Inner projections for two electrons in a one-dimensional trap, with truncated Coulomb repulsion

Two electrons in ℝ have H = ½(p₁² + p₂² + r₁² + r₂²) + V in oscillator units, with V = 5/(0.5 + r) at distance r. E is the lowest level with even relative parity (a singlet) and an unexcited centre of mass.

Bounds are rounded outwards (lower ones down, upper ones up). Gaps come from the printed numbers.

Write the state as f(r) times the free exp(−r²/4). On f, H = 1 + K + V, and means ⟨…⟩ have the weight exp(−r²/2). Here Krᵏ = k rᵏ − k(k − 1) rᵏ⁻², so Kr² = −2 + 2r² and Kr³ = −6r + 3r³. Its levels are 0, 2, 4, 6, … ⟨Krᵏ⟩ = 0 and ⟨r⟩ = μ = √(2/π) ≈ 0.7978846 give ⟨r²⟩ = 1, ⟨r³⟩ = 2μ, ⟨r⁴⟩ = 3, ⟨r⁵⟩ = 8μ, ⟨r⁶⟩ = 15 and ⟨r⁷⟩ = 48μ.

Schwarz's inequality gives V ≥ |g⟩⟨g|/⟨g²/V⟩ for any g. Choosing g = (K − ε)f makes this weaker repulsion solvable: it lifts as many of K's levels above ε as the quadratic form G = ⟨fg⟩ + ⟨g²/V⟩ has negative directions. Try f = 1, with Kf = 0 and 1/V = (0.5 + r)/5:
⟨(0.5 + r)f²⟩ = ⟨1/2 + r⟩ = 1/2 + μ.
So G ≈ 0.25958ε² − ε, negative from 0 to 3.852. K's next level is 2, so this proves only E − 1 ≥ 2.

At ε = 3.282, two levels must be lifted:
f = 1 − 0.2052r² − 0.09912r³
g ≈ −2.8716 + 0.59472r + 0.263066r² + 0.0279518r³ (used unrounded)
⟨fg⟩ ≈ −1.824
⟨g²/V⟩ ≈ 1.038;
f = 1 + 1.944r² + 0.1285r³
g = −7.17 − 0.771r − 2.492208r² − 0.036237r³
⟨fg⟩ ≈ ⟨−7.17 − 0.771r − 16.430688r² − 2.456406r³ − 4.9439259r⁴ − 0.39069346r⁵ − 0.0046564545r⁶⟩ ≈ −45.53116
⟨g²/V⟩ ≈ ⟨5.14089 + 11.387394r + 5.8444984r² + 7.7028031r³ + 1.4992225r⁴ + 1.2714577r⁵ + 0.036255369r⁶ + 0.00026262403r⁷⟩ ≈ 45.53048.
G ≈ [[−0.786, 8.76×10⁻⁶], [8.76×10⁻⁶, −0.00068]] is negative definite, so E − 1 ≥ 3.282. Bazley's projection on 1, 2, 4, 8 and 16 of K's eigenfunctions gives 2.000, 3.2810, 3.2836, 3.2841 and 3.2848.

Building f from the first n of 1, r², r³, …, with Rayleigh–Ritz in the same, encloses E − 1. Gaps are relative to V's shift of this level, about 3.29.
n | lower | upper | gap | time
2 | 3.281 | 3.292 | 0.33% | 9 ms
3 | 3.2820 | 3.2879 | 0.18% | 10 ms
4 | 3.2841 | 3.2864 | 0.070% | 20 ms
6 | 3.28555 | 3.28591 | 0.011% | 20 ms
8 | 3.285809 | 3.285866 | 0.0017% | 30 ms
12 | 3.2858599 | 3.2858615 | 4.9×10⁻⁵% | 70 ms
16 | 3.285861355 | 3.285861399 | 1.3×10⁻⁶% | 0.13 s
So 4.285861355 ≤ E ≤ 4.285861399.